Two-mode Dicke model of 2 + 50 qubits with a direct dipole coupling

Qubits with Pauli matrices X, Y, Z form groups of N = 2 and 50, and Σₛ sums over group s. They couple to two untruncated modes through q = a + a†, q′ = b + b† and yₛ = ΣₛXᵢ/√Nₛ. In units of a's quantum,
H = a†a + 2.25b†b + 0.5Σ₁Zᵢ + Σ₂Zᵢ + 0.4qy₁ + 0.2qy₂ − 0.6q′y₁ + 0.4q′y₂ + 0.5y₂².
Enclose the ground energy E over all spin sectors, and ⟨q²⟩.

Bounds are rounded outwards (lower ones down, upper ones up), and product states' energies are rounded up. Gaps come from the printed numbers.

With |A|² = A†A, a†a = |a − a†|²/4 + q²/4 − 1/2, so the commuting coordinates x = (q, q′, y₁, y₂) have the potential xᵀKx/4, with K = [1, 0, 0.8, 0.4; 0, 2.25, −1.2, 0.8; 0.8, −1.2, 0, 0; 0.4, 0.8, 0, 2]. The qubits' splittings are Δ = 1, 2. If each group were an oscillator (Holstein–Primakoff), the squared frequencies would be the eigenvalues of diag(1, 2.25, 1, 2)(K + diag(0, 0, 1, 2)), so z⁴ − 15.0625z³ + 60.545z² − 48.8425z − 10.1952 = 0 and z ≈ −0.171, 1.34, 5.02, 8.88. A negative root means that ⟨X⟩ = 0 is unstable at large N, so there is no estimate. A product state with ⟨X⟩ = 0.627, −0.004, and each mode in its best Gaussian state, gives E ≤ −50.531. Ritz's method on 19488 permutation-symmetric states about ⟨X⟩ = 0 gives E ≤ −50.858, a gain of C ≈ 0.327.

From below, subtract |A|²/4 for one operator A on each mode and each qubit, as if the ground state were a Gaussian in x.
For a: A = (a − a†) + 0.9q + 0.03q′ + 0.51y₁ + 0.1y₂. Its commutator leaves (0.9 − 1)/2 = −0.05.
For b: A = 1.5(b − b†) + 0.05q + 1.44q′ − 0.64y₁ + 0.24y₂. Its commutator leaves (2.16 − 2.25)/2 = −0.045.
For a qubit of group 1: A = −icY + 1.25(X − y₁/√2) + (0.39q − 0.33q′ + 0.94y₁ + 0.02y₂)/√2. Its own X has the weight 1.25 + (0.94 − 1.25)/2 = 1.095, so c = 1/1.095 ≈ 0.91324 makes the commutator supply 0.5Z. In the sum over the group, Σ(X − y/√N)² = N − y² and its cross terms cancel, so the group costs 2(c² + 1.25²)/4 ≤ 1.199.
For a qubit of group 2: A = −icY + 1.41(X − y₂/√50) + (0.15q + 0.23q′ + 0.04y₁ + 1.97y₂)/√50. Its own X has the weight 1.41 + (1.97 − 1.41)/50 = 1.4212, so c = 2/1.4212 ≈ 1.40726, and the cost is 50(c² + 1.41²)/4 ≤ 49.607.
Let W's rows be the linear forms in x that end each A. What is left of K is
K + diag(0, 0, 1.25², 1.41²) − WᵀW = [0.0129, −0.0048, 0.0004, −0.0053; −0.0048, 0.0137, 0.0073, 0.0049; 0.0004, 0.0073, 0.0076, 0.005; −0.0053, 0.0049, 0.005, 0.0392].
That is positive semidefinite, with the nonzero pivots 0.013, 0.012, 0.0029, 0.033, so E ≥ −0.05 − 0.045 − 1.199 − 49.607 = −50.901.

With more digits, and with parts of W left out:
restriction | lower bound | gap/C | time
no x in the modes' A (adiabatic) | −52.242 | 4.2 | 10 ms
W diagonal | −52.049 | 3.6 | 10 ms
no q or q′ in the qubits' A | −51.037 | 0.55 | 10 ms
no y in the modes' A | −51.184 | 1.0 | 10 ms
no restriction | −50.876 | 0.055 | 10 ms

Re-optimized squares give H + 0.05q² ≥ −50.805 and H − 0.05q² ≥ −50.965. Subtracting E ≤ −50.858 and dividing shows 1.06 ≤ ⟨q²⟩ ≤ 2.14 in the ground state, where a's vacuum has 1.

With one thing changed, and C taken afresh in each row:
change | product state's ⟨X⟩ | its energy | oscillator estimate | E | gap/C
mode–qubit couplings × 0.25 | 0, 0 | −50.500000 | −50.599874 | [−50.599017, −50.598919] | 9.9e-4
× 0.5 | 0, 0 | −50.50000 | −50.64663 | [−50.64353, −50.64296] | 0.0040
× 0.75 | 0, 0 | −50.5000 | −50.7516 | [−50.7281, −50.7244] | 0.016
× 1.5 | 0.939, −0.015 | −51.122 | unstable | [−51.488, −51.393] | 0.35
× 2 | 0.981, −0.038 | −52.197 | unstable | [−52.577, −52.450] | 0.50
each N × 4 | 0.627, −0.004 | −203.625 | unstable | [−204.015, −203.967] | 0.14
each N × 20 | 0.627, −0.004 | −1020.124 | unstable | [−1020.529, −1020.385] | 0.55